Three polarized electrons on a sphere around a monopole

Three polarized electrons move on a continuous sphere of radius R = 5 bohr, pierced evenly by eight flux quanta (all Landau levels, no Zeeman term). In units of R and ħ²/mR², and with kinetic momenta π, H = Σ½πᵢ² + ΣV over three pairs, with V = 5/r along the chord r. E is the lowest level with L = 5.

Bounds are rounded outwards (lower ones down, upper ones up). Gaps come from the printed numbers.

Shells l = 4, 5, 6, 7, … have energies 2, 7, 13, 20, … This symmetry first occurs in the configuration (4)³, and has 1, 4, 5, 4, 1, 9, 3, … multiplets at kinetic energies 6, 11, 16, 17, 21, 22, 24, … So r ≤ 2 gives E ≥ 6 + 3 × 2.5 = 13.5.

In Legendre polynomials 1/r = ΣPₖ and r = 4/3 − (4/5)P₁ − (4/21)P₂ − (4/45)P₃ − (4/77)P₄ − … By exchange symmetry and angular momentum J, that state and the first of some other symmetries have these numbers of pairs.
pair | J | ⟨1/r⟩ = ⟨P₀⟩ + ⟨P₁⟩ + … | ⟨r⟩ | L = 5 | L = 4 | L = 6 | L = 7
(4)², antisymmetric | 1 | 1 − 19/25 + 119/275 − 49/275 + 7/143 + … = 228/425 | 3024/1615 | 13/15 | 11/30 | 0 | 0
(4)², antisymmetric | 3 | 1 − 14/25 + 334/3025 + 191/3025 − 73/1573 + … ≈ 0.57654 | 1.7568 | 14/55 | 686/495 | 4/11 | 85/99
(4)², antisymmetric | 5 | 1 − 1/5 − 133/605 + 49/605 + 581/20449 + … ≈ 0.67882 | 1.5269 | 10/13 | 5/18 | 25/13 | 64/117
(4)², antisymmetric | 7 | 1 + 8/25 − 392/3025 − 392/3025 − 784/20449 + … ≈ 1.0171 | 1.1157 | 476/429 | 32/33 | 102/143 | 228/143
For L = 5, first order is 6 + 5 × (0.4649 + 0.1468 + 0.5222 + 1.1285), so E ≤ 17.312. Bazley's V ≥ Π(ΠV⁻¹Π)⁻¹Π, with Π projecting on this configuration, puts 1/⟨r⟩ for ⟨1/r⟩, giving 6 + 5 × (0.4629 + 0.1449 + 0.5038 + 0.9945) ≈ 16.531, but the untouched levels start at 11, so only that much is proved.

Projecting V + c on all products under a kinetic cut leaves the others above cut − 3c. For example 1/(V + 12.7) ≈ 0.0588 − 0.0116P₁ − 0.00783P₂ − 0.00567P₃ − … Against Rayleigh–Ritz there, relative to the Coulomb shift 10.8:
cut | multiplets | c | lower | upper | gap | time
16 | 5 | 0 | 16.000 | 16.935 | 8.7% | 30 ms
22 | 15 | 1.7 | 16.802 | 16.842 | 0.37% | 40 ms
29 | 37 | 4 | 16.816 | 16.829 | 0.12% | 0.14 s
40 | 75 | 7.7 | 16.8201 | 16.8260 | 0.055% | 0.42 s
55 | 161 | 12.7 | 16.8220 | 16.8248 | 0.026% | 2.0 s
At the last cut c = 0 would give 16.8198. Altogether 16.8220 ≤ E ≤ 16.8248. In the trial state's main configurations, the projected (and trial) state has weight 0.936 (0.935) in (4)³, 0.056 (0.056) in (4)²(5), 0.006 (0.006) in (4)(5)² and 0.002 (0.002) in (4)²(6), and its pairs average P₁ ≈ −0.264 (−0.265), P₂ ≈ 0.005 (0.005) and P₃ ≈ −0.079 (−0.079).

The same method encloses those other symmetries' lowest levels.
symmetry | first in | first order | lowest level | against E
L = 4 | (4)³ | 6 + 5 × (0.1967 + 0.7990 + 0.1886 + 0.9863) ≈ 16.853 | [16.4089, 16.4126] | 0.4094 to 0.4159 below
L = 6 | (4)³ | 6 + 5 × (0.2097 + 1.3054 + 0.7255) ≈ 17.203 | [16.7311, 16.7333] | 0.0887 to 0.0937 below
L = 7 | (4)³ | 6 + 5 × (0.4950 + 0.3713 + 1.6217) ≈ 18.440 | [17.7260, 17.7321] | 0.9012 to 0.9101 above